Zero-point energy of ⁷⁹Br³⁵Cl from local energies

The ¹Σ⁺ state of ⁷⁹Br³⁵Cl, not rotating, is modelled in cm⁻¹ on the whole line by

H = −2.011 d²/dx² + V, V = 23550y² + 1200y³ + 500y⁴, y = 1 − e⁻ˣ < 1.

Here x = 1.7(r − 2.159) for a bond length r in Å, and the reduced mass 24.232 u gives the kinetic coefficient K = 2.011. V was fitted to CCSD(T)/def2-TZVPP energies from 1.96 to 2.47 Å (rms error 2 cm⁻¹ about its unrounded minimum) and made to keep a single well outside that range; the rounded numbers define H.

Enclose the lowest eigenvalue E₀, and test the spectroscopic formulas for ⁷⁹Br³⁵Cl against it. All claims are about this model, not about experiment.

Bounds, including any figure marked "at least", are rounded outwards (lower ones down, upper ones up). Slacks and percentages come from the printed numbers.

Expanding, V = 23550(x² − 0.949x³ + 0.5281x⁴ + …). Perturbation theory then gives levels Y₀₀ + ωₑ(v + ½) − ωₑxₑ(v + ½)², with ωₑ = 2√(2.011·23550) = 435.2426909, ωₑxₑ = 1.8030387 and Dunham's constant Y₀₀ = 0.0020600.

A Morse curve D(y − η)² has levels (2v + 1)√(KD)(1 − η) − K(v + ½)². With D = 22840 and η = −0.00027, V minus that curve is about −0.001665 − 12.33y + 710y² + 1200y³ + 500y⁴, which is at least −0.055 (lowest at y = 0.009). So

E₀ ≥ √(2.011·22840)·1.00027 − 2.011/4 − 0.055 ≥ 213.81.

For A = d/dx + W(y), H = K A†A + U with U = V − KW² + K(1 − y)dW/dy, so E₀ ≥ min U. A linear W repeats the Morse comparison. A term wy² in W would cancel the 1200y³ at w ≈ 2.76, and keeps U bounded below for |w| < √(500/2.011) = 15.8. Take

W = −0.47453 + 108.212y + 2.755y²,
U ≈ 217.1615 − 0.004664y − 4.305y² + 0.945y³ + 484.7y⁴.

U has minima 217.1520 at y = −0.067 and 217.1519 at y = 0.066, so E₀ ≥ 217.151. That removes 99% of the Morse bound's slack. It is still 0.022 under the best upper bound below, 217.1725776. In an uncertified grid solution the discarded K⟨A†A⟩ accounts for under 10⁻⁵ cm⁻¹, and the rest is the mean of U above the bound.

From above, take φ = exp(−107.74x − 108.2e⁻ˣ). Integrating by parts, 216.4⟨yⁿ⁺¹⟩ = (0.92 − n)⟨yⁿ⟩ + n⟨yⁿ⁻¹⟩, so ⟨y⟩ = 0.004251, ⟨y²⟩ = 0.00461950041, ⟨y³⟩ = 1.6237×10⁻⁵ and ⟨y⁴⟩ = 6.3885×10⁻⁵. The kinetic energy is 2.011·107.74/2, and

E₀ ≤ ⟨H⟩ ≈ 108.332570 + 108.789235 + 0.019485 + 0.031943, at most 217.17324.

The local energy Hφ/φ ≈ 217.165 − 17.41y + 6.74y² + 1200y³ + 500y⁴ has variance σ² = 0.83293. Also V ≥ 22860(y + 0.0008)² − 1, which puts E₁ above 638.2. Temple's inequality, E₀ ≥ ⟨H⟩ − σ²/(E₁ − ⟨H⟩), then lowers ⟨H⟩ by 0.83293/(638.2 − 217.17324) ≈ 0.001978, to E₀ ≥ 217.17125.

Now multiply φ by a polynomial F(y). Any positive ψ gives Barta's bound E₀ ≥ min Hψ/ψ, which is the factorization with W = −ψ′/ψ; a linear program chooses F for it. Temple's bound uses the F of lowest energy (Ritz's). Each slack is the distance below 217.1725776, relative to the anharmonic shift |E₀ − ωₑ/2| = 0.449.

degree ≤ | Barta | slack | Temple | slack | Ritz (upper) | time
0 | −1479.40 | 378000% | 217.17125 | 0.30% | 217.17324 | 300 ms
2 | 213.37 | 847% | 217.1712 | 0.31% | 217.17323 | 400 ms
4 | 217.100 | 16% | 217.1725763 | 0.00029% | 217.1725779 | 500 ms
6 | 217.1697 | 0.64% | 217.1725775 | 2.2×10⁻⁵% | 217.1725776 | 700 ms
8 | 217.172536 | 0.0093% | 217.1725775 | 2.2×10⁻⁵% | 217.1725776 | 1.3 s

Barta's certificate for degree ≤ 6 is F = 1 + 0.014632y − 0.00072y² − 0.9174y³ − 0.986y⁴ − 0.633y⁵ + 1.53y⁶. Its local energy dips to 217.16976 at y = −0.135, 217.16978 at y = −0.013 and 217.16975 at y = 0.101, while φ has an rms width of 0.068 in y. Sturm's theorem shows that neither F nor (H − 217.1697)(Fφ)/φ has a root with y ≤ 1.

Barta's bound passes Temple's for φ alone at degree 8. For ⁷⁹Br³⁵Cl the best enclosure is 217.1725775 ≤ E₀ ≤ 217.1725776 cm⁻¹. Hence ωₑ/2 = 217.621 is too high by at least 0.44, ωₑ/2 − ωₑxₑ/4 = 217.17059 is too low by at least 0.0019 and ωₑ/2 − ωₑxₑ/4 + Y₀₀ = 217.1726458 is too high by at least 6.8×10⁻⁵.

Gaps and ratios use the printed bounds unless stated. Intermediate decimals and uncertified values are each rounded from full precision. The final lower bound is the table's at degree 6, and the worked certificates are lower rungs.